A donor with mass ratio 5 in a cavity of radius 3: bounding the mean square radius from both sides by a moment bootstrap

An electron moves at distance r from a charge 1 fixed at the origin, and at distance ρ from the z axis. Its mass is 5 along z and 1 across, so throughout, the z terms of ∇² and of products of gradients are divided by 5. A hard wall confines it to r ≤ 3. E is the ground-state energy. In the crystal's effective atomic units
  H = −∇²/2 + V, with V = −1/r.
Take it as known from a trial state that E ≤ −0.774255. The trial state's other means are not bounds, however. The task is to bound the mean square radius in the exact state, without a basis set.

The configurations are 0 ≤ ρ ≤ r ≤ 3. The lowest state is unique and has no nodes, so it is a function of r and ρ. With Δ = ∇²,
  |∇r|² = 1/5 + 4ρ²/(5r²), |∇ρ|² = 1, ∇r·∇ρ = ρ/r, Δr = 2/r − 4ρ²/(5r³), Δρ = 1/ρ.
The quantity to bound is the mean of O = r². In the trial state, which comes from a large variational calculation, this mean is about 1.04 (computed).

Let ψ be the lowest state, ⟨X⟩ the mean of X with weight |ψ|², and g = ∇ ln ψ. For any function f, ⟨f(H − E)⟩ = 0, which after integrating by parts reads
  ⟨f|g|²/2 + f(V − E) − Δf/4⟩ = 0.
For any vector field Y, integrating by parts gives
  ⟨Y·g + div Y/2⟩ = 0,
where div(h∇v) = ∇h·∇v + hΔv. Here Y and ∇f must stay bounded near the charges, have no jumps, and grow at most like a power, so that no boundary term is left. The bootstrap keeps a few of these identities, forgets that they come from a wave function, and allows any probability distribution of the configuration and of g that satisfies them. The bound is the most extreme mean of any allowed distribution. An identity that this distribution already satisfies can't improve it alone. One that it violates may not either, if other distributions tie with it. To prove a bound, add the identities with multipliers, so that f and Y become sums. Completing the square in g gives
  ⟨f(V − E) − Δf/4 + div Y/2 − |Y|²/(2f)⟩ ≤ 0, provided that f ≥ 0.
As f ≥ 0, this stays true with E raised to −0.774255. Call the function in these brackets U. Then if O + U ≥ C everywhere, ⟨O⟩ ≥ C, and if O − U ≤ C everywhere, ⟨O⟩ ≤ C. “Proved” means that this was verified rigorously for all configurations by Bernstein subdivision. Proved bounds are rounded outwards. Limits are for ε → 0⁺, and a vanishing probability can still add to a mean that is large there. The distributions are rounded, so they meet even the kept identities only to within about 3% of their terms.

Each round scans a list of 16 simple identities for single additions, taking each f with its matching Y. It also looks for groups, by adding all the identities up to some degree and, if they gain, dropping the least useful in turn. It sets aside additions that gain too little, are numerically doubtful, or would bring more than 6 new identities or 14 in all. Of the rest it keeps the one with the largest estimate of ln(old gap/new gap)/(n + 1), even if another has a better bound. Here n is the number of identities added, and the gap is to the trial state's mean of O. Any other additions shown are picked afterwards, and only if their bounds are worse and don't nearly tie. The tests on the distributions also come afterwards, and play no part in the choice.

First the lower bound. Start with (1) and (2):
  (1) f = 1: ⟨|g|²⟩/2 − ⟨1/r⟩ − E = 0.
  (2) Y = ∇r: ⟨∇r·g⟩ + ⟨1/r⟩ − 2⟨ρ²/r³⟩/5 = 0.
With f = 0.03 and Y = 0.08∇r, ⟨O⟩ ≥ 0.04 is proved.
The allowed distribution with the smallest ⟨O⟩ is about this one (computed), which no wave function has:
  probability 1 at r = 0.22, ρ = 0.22 (perpendicular to the axis), with g = −2.67∇r

Round 1. Some of the candidate identities, tested on this distribution with E = −0.774255:
  (3) Y = ρ∇ρ: ⟨ρ∇ρ·g⟩ + 1 = 0.
    Here the left side is −0.59 + 1.00 ≈ 0.41.
  (4) Y = r∇r: ⟨r∇r·g⟩ + 11/10 = 0.
    Here the left side is −0.59 + 1.10 ≈ 0.51.
Adding identities to those kept so far would give (computed):
  (3): ⟨O⟩ ≥ 0.13
  (4): ⟨O⟩ ≥ 0.16
  (3) and (4): ⟨O⟩ ≥ 0.24
Keep (3) and (4). With f = 0.198 and Y = (0.33 + 1.3r)∇r − ρ∇ρ, ⟨O⟩ ≥ 0.22 is proved.
One more round was tried, but did not end in a better proved bound.

Now the upper bound. Start with (1) and (2).
These alone give nothing beyond the range of O itself (computed).

Round 1. Some of the candidate identities:
  (5) f = r: ⟨r|g|²⟩/2 − ⟨1/r⟩/2 + ⟨ρ²/r³⟩/5 − 1 − E⟨r⟩ = 0.
  (6) Y = r²∇r: ⟨r²∇r·g⟩ + 6⟨r⟩/5 + 2⟨ρ²/r⟩/5 = 0.
  (7) f = r²: ⟨r²|g|²⟩/2 − 11/10 − ⟨r⟩ − E⟨r²⟩ = 0.
  (8) Y = ρ²∇r: ⟨ρ²∇r·g⟩ + 2⟨ρ²/r⟩ − 2⟨ρ⁴/r³⟩/5 = 0.
Adding identities to those kept so far would give (computed):
  (4) and (5): ⟨O⟩ ≤ 4.5
  (3): ⟨O⟩ ≤ 6.8
  (6) and (7): ⟨O⟩ ≤ 1.8
  (8): ⟨O⟩ ≤ 8.7
Keep (6) and (7). Leaving one of them out would give, for example (computed):
  (6) alone: ⟨O⟩ ≤ 8.7
  (7) alone: ⟨O⟩ ≤ 3.2
With f = 0.03 + 1.85r² and Y = (0.2 + 1.4r²)∇r, ⟨O⟩ ≤ 1.84 is proved.

Round 2. Some of the candidate identities:
  (9) f = rρ²: ⟨rρ²|g|²⟩/2 − ⟨r⟩ − 3⟨ρ²/r⟩/2 + ⟨ρ⁴/r³⟩/5 − ⟨ρ²⟩ − E⟨rρ²⟩ = 0.
  (10) Y = rρ²∇r: ⟨rρ²∇r·g⟩ + 21⟨ρ²⟩/10 = 0.
  (11) Y = rρ∇ρ: ⟨rρ∇ρ·g⟩ + ⟨r⟩ + ⟨ρ²/r⟩/2 = 0.
Adding identities to those kept so far would give (computed):
  (8): no gain (meaning under about 1% of what is left to gain)
  (3): ⟨O⟩ ≤ 1.76
  (9) and (10): ⟨O⟩ ≤ 1.58
  (11): ⟨O⟩ ≤ 1.71
  (4): ⟨O⟩ ≤ 1.70
Keep (9) and (10). Leaving one of them out would give, for example (computed):
  (9) alone: ⟨O⟩ ≤ 1.74
  (10) alone: no gain
With f = 0.0003 + 1.52r² + 0.42rρ² and Y = (0.04 + 1.7r² + 0.5rρ²)∇r, ⟨O⟩ ≤ 1.59 is proved.
The allowed distribution with the largest ⟨O⟩ is about this one (computed), which no wave function has:
  probability 0.63394 at r = 0.39, ρ = 0.39 (perpendicular to the axis), with g = −1.28∇r
  probability 0.29 at r = 2, ρ = 2 (perpendicular to the axis), with g = −1.15∇r
  probability 0.043 at r = 0.9, ρ = 0 (along the axis), with g = −1.15∇r
  probability 0.033 at r = 3, ρ = 0 (at the wall, along the axis), with g = −1.12∇r
  probability 0.00006 at r = 0.01, ρ = 0.01 (perpendicular to the axis), with g = −88.8∇r

Round 3. Some of the candidate identities, tested on this distribution with E = −0.774255:
  (12) f = ρ²: ⟨ρ²|g|²⟩/2 − 1 − ⟨ρ²/r⟩ − E⟨ρ²⟩ = 0.
    Here the left side is 0.85 − 1.00 − 0.83 + 0.97 ≈ −0.01.
  (8) as above.
    Here the left side is −1.46 + 1.65 − 0.33 ≈ −0.14.
  (11) as above.
    Here the left side is −1.46 + 0.96 + 0.41 ≈ −0.09.
  (3) as above.
    Here the left side is −0.98 + 1.00 ≈ 0.02.
  (5) as above.
    Here the left side is 0.61 − 0.92 + 0.36 − 1.00 + 0.75 ≈ −0.20.
  (4) as above.
    Here the left side is −1.01 + 1.10 ≈ 0.09.
Adding identities to those kept so far would give (computed):
  (8), (11) and (12): ⟨O⟩ ≤ 1.43
  (11): ⟨O⟩ ≤ 1.58
  (3): no gain
  (4) and (5): ⟨O⟩ ≤ 1.57
Keep (8), (11) and (12). Leaving one of them out would give, for example (computed):
  (11) and (12) alone: ⟨O⟩ ≤ 1.54
  (8) and (12) alone: ⟨O⟩ ≤ 1.56
With f = 0.03 + 3.25r² − 2ρ² + 0.47rρ² and Y = (0.09 + 6.6r² − ρ² + 0.5rρ²)∇r − 4rρ∇ρ, ⟨O⟩ ≤ 1.45 is proved.
One more round was tried, but did not end in a better proved bound.

Together, 0.22 ≤ ⟨O⟩ ≤ 1.45.